Ising chain, with J₁, J₂, K, L and h

An infinite chain has spins σ = ±1. The energy is the sum over i of w = J₁σᵢ₋₁σᵢ + J₂σᵢ₋₂σᵢ + Kσᵢ₋₃σᵢ₋₂σᵢ₋₁σᵢ + Lσᵢ₋₄σᵢ₋₂σᵢ − hσᵢ. Bound the least energy per site, E₀, over all sequences, for (J₁, J₂, K, L, h) = (1, 4, 3, −4, 12) and (2, −1, 2, 2, 1).

A sequence is a walk v → v′ on 16 states, the last four symbols, and w(x) is the cost of appending x. For any function u, u(v′) − u(v) telescopes, so E₀ ≥ min [w + u(v′) − u(v)] over all steps. Any cycle's mean cost is an upper bound, and the best u reaches the minimum mean cycle.

For (1, 4, 3, −4, 12), no step is cheaper than appending + to −−−−, so E₀ ≥ −1 − 4 − 3 − 4 − 12 = −24. Let fₖ(v) = min [w + fₖ₋₁(v′)], with f₀ = 0, be the least cost of k steps from v.

v | w(+) | w(−) | f₁ | f₂ | f₃ | f₄
++++ | −8 | 8 | −8 | −16 | −24 | −36
+++− | −16 | 16 | −16 | −30 | −44 | −44
++−+ | −14 | 14 | −14 | −28 | −28 | −44
++−− | −10 | 10 | −10 | −18 | −24 | −28
+−++ | −14 | 14 | −14 | −14 | −30 | −44
+−+− | −10 | 10 | −10 | −32 | −46 | −46
+−−+ | −8 | 8 | −8 | −14 | −16 | −30
+−−− | −16 | 16 | −16 | −32 | −38 | −38
−+++ | 0 | 0 | 0 | −16 | −30 | −44
−++− | −8 | 8 | −8 | −22 | −36 | −36
−+−+ | −22 | 22 | −22 | −36 | −36 | −52
−+−− | −18 | 18 | −18 | −26 | −32 | −34
−−++ | −6 | 6 | −6 | −6 | −22 | −36
−−+− | −2 | 2 | −2 | −24 | −38 | −38
−−−+ | −16 | 16 | −16 | −22 | −22 | −38
−−−− | −24 | 24 | −24 | −40 | −46 | −46

Cutting the walk into free pieces of k steps gives E₀ ≥ min fₖ/k = −24, −20, −46/3, −13. Karp's algorithm finds the cycle (+++−), which gives E₀ ≤ −11, leaving gaps of 37%, 26%, 12%, 5.7%. Gaps are relative to the full range of the energy per site, from the minimum to the maximum mean cycle, 35. Take u = min [fₖ + 11k] over k = 0 to 4. Then no excess Δ = w + u(v′) − u(v) + 11 is negative:

v | u | Δ(+) | Δ(−)
++++ | 0 | 3 | 8
+++− | −11 | 0 | 38
++−+ | −6 | 0 | 18
++−− | 0 | 1 | 11
+−++ | −3 | 0 | 25
+−+− | −13 | 0 | 27
+−−+ | 0 | 3 | 14
+−−− | −10 | 0 | 19
−+++ | 0 | 11 | 0
−++− | −3 | 0 | 22
−+−+ | −14 | 0 | 34
−+−− | −7 | 0 | 26
−−++ | 0 | 5 | 14
−−+− | −5 | 0 | 11
−−−+ | −5 | 0 | 27
−−−− | −18 | 0 | 35

Δ vanishes along +++− → ++−+ → +−++ → −+++ → +++−, which repeats (+++−), so E₀ = (L − 2K − h)/2 = −11. No other cycle ties. A cheapest fault, …(+++−) +−+++− (+++−)…, pays 18 on ++−+ → +−+−. Now vary L alone. As E₀ is concave, certificates at the crossings and limits (not shown) prove the whole table.

a ground state | E₀ | range
(+) | L − 4 | L ≤ −10
(+++−) | (L − 18)/2 | −10 ≤ L ≤ 10/7
(++++−) | (−40 − L)/5 | 10/7 ≤ L ≤ 5/3
(++−) | (−20 − 3L)/3 | L ≥ 5/3

For (2, −1, 2, 2, 1), no step is cheaper than appending + to −++−, so E₀ ≥ −2 − 1 − 2 − 2 − 1 = −8.

v | w(+) | w(−) | f₁ | f₂ | f₃ | f₄ | f₅
++++ | 4 | −4 | −4 | −8 | −10 | −10 | −18
+++− | −4 | 4 | −4 | −6 | −6 | −14 | −16
++−+ | −2 | 2 | −2 | −2 | −10 | −12 | −12
++−− | −2 | 2 | −2 | −4 | −10 | −14 | −16
+−++ | 0 | 0 | 0 | −8 | −10 | −10 | −18
+−+− | 0 | 0 | 0 | −2 | −8 | −14 | −18
+−−+ | 2 | −2 | −2 | −6 | −8 | −8 | −12
+−−− | −6 | 6 | −6 | −12 | −16 | −18 | −18
−+++ | 0 | 0 | 0 | −4 | −8 | −10 | −14
−++− | −8 | 8 | −8 | −10 | −10 | −18 | −20
−+−+ | 2 | −2 | −2 | −2 | −6 | −10 | −16
−+−− | 2 | −2 | −2 | −8 | −14 | −18 | −20
−−++ | −4 | 4 | −4 | −4 | −8 | −12 | −14
−−+− | −4 | 4 | −4 | −6 | −6 | −10 | −14
−−−+ | 6 | −6 | −6 | −10 | −12 | −12 | −16
−−−− | −2 | 2 | −2 | −8 | −12 | −14 | −14

So E₀ ≥ min fₖ/k = −8, −6, −16/3, −9/2, −4. Karp's algorithm finds the cycle (++−), which gives E₀ ≤ −10/3, leaving gaps of 64%, 36%, 27%, 16%, 9.1%. Gaps are relative to the full range, 22/3. Take u = min [fₖ + (10/3)k] over k = 0 to 5. Then no excess Δ = w + u(v′) − u(v) + 10/3 is negative:

v | u | Δ(+) | Δ(−)
++++ | −4/3 | 22/3 | 0
+++− | −2/3 | 0 | 22/3
++−+ | 0 | 0 | 4
++−− | −2/3 | 2 | 0
+−++ | −4/3 | 14/3 | 0
+−+− | −4/3 | 14/3 | 0
+−−+ | 0 | 14/3 | 2/3
+−−− | −6 | 0 | 40/3
−+++ | 0 | 2 | 8/3
−++− | −14/3 | 0 | 46/3
−+−+ | 0 | 4 | 0
−+−− | −14/3 | 10 | 0
−−++ | −2/3 | 0 | 10/3
−−+− | −2/3 | 0 | 10/3
−−−+ | −10/3 | 12 | 0
−−−− | −2 | 0 | 16/3

Δ vanishes along −++− → ++−+ → +−++ → −++−, which repeats (++−), so E₀ = (−J₁ − J₂ − K − 3L − h)/3 = −10/3. The only other such cycle, (+−+−−−), shares no state with it, so there is no residual entropy. Now vary h ≥ 0 alone.

a ground state | E₀ | range
(+−+−−−) | (h − 11)/3 | 0 ≤ h ≤ 1
(++−) | (−9 − h)/3 | 1 ≤ h ≤ 6
(++++−) | (−7 − 3h)/5 | 6 ≤ h ≤ 16
(+) | 5 − h | h ≥ 16